Ground state of 24 particles with the Coulomb repulsion 1/r on an oblate spheroid

24 identical classical particles lie on the spheroid ρ² + (z/0.25)² = 1 (ρ is the distance from the z axis). Each of the 276 pairs adds v = 1/r, with r the straight-line distance. Enclose the lowest energy E₀ over all configurations.

Bounds, including the cost of any other n, are rounded outwards (lower ones down, upper ones up). Gaps come from the printed bounds.

The tangent in r² at r = 1.44 gives v ≥ 1.0416 − 0.16745r² (rounded outwards). All points lie in a ball of squared radius 1, so Σ_pairs r² ≤ 576, and E₀ ≥ 191.0. A regular 24-gon at ρ = 1 has the distances 0.261, 0.518, 0.765, 1, 1.218, 1.414, 1.587, 1.732, 1.848, 1.932, 1.983, 2. Unrounded, they give v = 3.83, 1.93, 1.31, 1.00, 0.821, 0.707, 0.630, 0.577, 0.541, 0.518, 0.504, 0.500, so E₀ ≤ 302.9.

The best of 600 numerical descents (point group D3d), with its particles grouped by place on the meridian, and with distances and energies from the unrounded positions:
particles | ρ | z | azimuths φ (°) | nearest r | Σv within
3 | 0.471 | 0.221 | 50 170 290 | 0.587 | 3.6762
18 | 1 | −0.003 to 0.003 | 0 20 40 60 80 100 120 140 160 180 200 220 240 260 280 300 320 340 | 0.347 | 155.5079
3 | 0.471 | −0.221 | 110 230 350 | 0.587 | 3.6762
Pairs between rows add 55.3181 (1 with 2), 12.1807 (1 with 3), 55.3181 (2 with 3). The total, verified and rounded up, gives E₀ ≤ 285.678.

Let K(x, x′) = Σ_m K_m(s, s′) cos m(φ − φ′), s being the place on the meridian. If each K_m is a positive semidefinite form in a few functions of s, then Σ_ij K, with i = j included, is a sum of squares. Subtracting it and sharing the one-body terms among the pairs gives E₀ ≥ 276 min [v − 2K(x, x′) + W(x) + W(x′)] with W = −K(x, x)/23. With functions adapted to the trial configuration above, a semidefinite program picks K at sampled positions, and the minimum is then bounded rigorously on small cells that cover all positions. Its dual, the relaxed optimum, is a pair distribution that no configuration need have. The table gives its (uncertified) particle count and mean z in zones cut midway between the rows above. Gaps are relative to 24a|v′(a)| = 69.2, with a = 0.347 the median nearest distance.
functions for m = 0, 1, … | relaxed optimum | lower bound | gap | seconds
4 2 1 1 1 | 0.02 at 0.24, 23.96 at ≈0, 0.02 at −0.24 | 254.9 | 44% | 4.7
5 3 3 1 1 1 1 1 | 1.68 at 0.23, 20.64 at ≈0, 1.68 at −0.23 | 274.9 | 16% | 6.3
8 5 5 4 3 2 1 1 1 1 1 | 2.51 at 0.22, 18.96 at ≈0, 2.53 at −0.22 | 282.52 | 4.6% | 6.4
10 8 7 7 6 5 4 3 3 2 1 1 1 1 1 | 2.98 at 0.22, 18.04 at ≈0, 2.98 at −0.22 | 285.431 | 0.36% | 23
13 11 11 9 9 8 7 6 5 5 4 3 3 2 2 1 1 1 1 1 | 3 at 0.22, 18 at ≈0, 3 at −0.22 | 285.627 | 0.074% | 30

A harmonic costs nothing on a thin ring where its own sum vanishes. On the trial's largest row, the unrounded angles give Σ_ij cos m(φ − φ′) = 0, 0, 0, 0, 0, 0.002, 0, 0, 0, 0, 0, 0.01, 0, 0 for m = 1 to 14. Most of the best kernel's gap of 0.051 is lost in passing from sampled positions to whole cells.

The number n of particles with |z| < 0.25 cos(9π/32) ≈ 0.159 is 18 in the trial and 18 in the best kernel's relaxed optimum. Once n is fixed, pairs with two, one or no particles there can have separate minima. For n = 18 a new kernel gives 153 × 1.035567 + 108 × 1.03565 + 15 × 1.022842 ≥ 285.634. One more kernel is made for n = 0 to 17 together and one for n = 19 to 24 together (145 s in all), and each n takes the best bound from any kernel, the earlier ones included:
n | E, at least
0 to 15 | 287.192
16 | 286.576
17 | 285.947
18 | 285.634
19 | 285.783
20 | 286.516
21 to 24 | 287.199
Every ground state thus has n = 18, and any other n costs at least 0.1 more. In all, 285.634 ≤ E₀ ≤ 285.678, a gap of 0.064% against the tangent's 137%.